A waveguide of width 4 with one bulge

x | 0 | 6 | 10 | 12 | 15 | 17 | 23
ceiling | 4 | 3 | 4 | 5 | 1 | 2 | 1
floor | 0 | −1 | −2 | −2 | −3 | −2 | −3

Two hard walls run straight between these heights, and level beyond them. Bound the eigenvalues λₙ of −∇² below the continuum.

Bounds are rounded outwards (lower ones down, upper ones up), and all levels with the potential V are rounded down. Gaps and percentages come from the printed numbers.

The continuum's edge is π²/16 = 0.6168503. A cross-section of width w costs at least V = π²/w², so the lowest level of −f″ + Vf is a lower bound. Trial states f(x) times the local transverse ground state instead see W = V + (π²(a² + ab + b²)/3 + (a − b)²/4)/w², where a and b are the floor's and ceiling's slopes. So every level of −f″ + Wf is an upper bound (Born–Huang).

x | w | a, b | Ww²
0 to 6 | 4 | −1/6, −1/6 | 37π²/36 = 10.14
6 to 10 | 4 to 6 | −1/4, 1/4 | 49π²/48 + 1/16 = 10.14
10 to 12 | 6 to 7 | 0, 1/2 | 13π²/12 + 1/16 = 10.75
12 to 15 | 7 to 4 | −1/3, −4/3 | 16π²/9 + 1/4 = 17.80
15 to 17 | 4 | 1/2, 1/2 | 5π²/4 = 12.34
17 to 23 | 4 | −1/6, −1/6 | 37π²/36 = 10.14

At the energy edge − κ², the solution that decays on the left starts with f′/f = κ. By Sturm, a level lies lower exactly if f has a node or ends with f′/f < −κ. In unit steps, integrate with each step's least V at κ = 0.54, and with its largest W at κ = 0.39. The integration carries unrounded values.

to x | w there | least V | f′/f | largest W | f′/f
1 | 4 | 0.617 | 0.540 | 0.634 | 0.402
2 | 4 | 0.617 | 0.540 | 0.634 | 0.407
3 | 4 | 0.617 | 0.540 | 0.634 | 0.410
4 | 4 | 0.617 | 0.540 | 0.634 | 0.411
5 | 4 | 0.617 | 0.540 | 0.634 | 0.411
6 | 4 | 0.617 | 0.540 | 0.634 | 0.411
7 | 9/2 | 0.487 | 0.459 | 0.634 | 0.411
8 | 5 | 0.395 | 0.364 | 0.501 | 0.318
9 | 11/2 | 0.326 | 0.267 | 0.406 | 0.194
10 | 6 | 0.274 | 0.169 | 0.335 | 0.049
11 | 13/2 | 0.234 | 0.064 | 0.299 | −0.121
12 | 7 | 0.201 | −0.061 | 0.255 | −0.399
13 | 6 | 0.201 | −0.204 | 0.494 | −0.611
14 | 5 | 0.274 | −0.323 | 0.712 | −0.881
15 | 4 | 0.395 | −0.372 | 1.112 | −1.276
16 | 4 | 0.617 | −0.160 | 0.771 | node
17 | 4 | 0.617 | 0.125 | 0.771 | –
18 | 4 | 0.617 | 0.351 | 0.634 | –
19 | 4 | 0.617 | 0.467 | 0.634 | –
20 | 4 | 0.617 | 0.514 | 0.634 | –
21 | 4 | 0.617 | 0.531 | 0.634 | –
22 | 4 | 0.617 | 0.537 | 0.634 | –
23 | 4 | 0.617 | 0.539 | 0.634 | –

The first ends above −0.54 with no node, so no level is below 0.3252. The second has a node, so λ₁ ≤ 0.4648. These and finer steps give these levels, where with V only the first is a bound:

step | levels with V | with W
1 | 0.3313, 0.5570 | 0.4631
1/4 | 0.3517, 0.5808 | 0.4318
1/32 | 0.3585, 0.5877 | 0.4237

Cutting off a lead 1.5 widths down with a Robin wall of coefficient κ leaves a tail that costs at least its threshold minus κ². So λₙ is at least the smaller of that and the cut region's n-th level, which finite elements bound by Lehmann–Goerisch. The same functions, with tails that decay at the rate κ, give upper bounds. Binding is the edge minus the upper bound.

n | κ | lower | upper | binding/edge | gap/binding
1 | 0.4642 | 0.401245 | 0.401247 | 35.0% | 0.00093%

Neumann cuts at x = 0 and 23 leave level 2 at or above 0.6273, so exactly one level lies below the edge. Of the binding energy of λ₁, in steps of 1/32, V gives 120%, and W gives 90%. The stepped V also has one spurious level.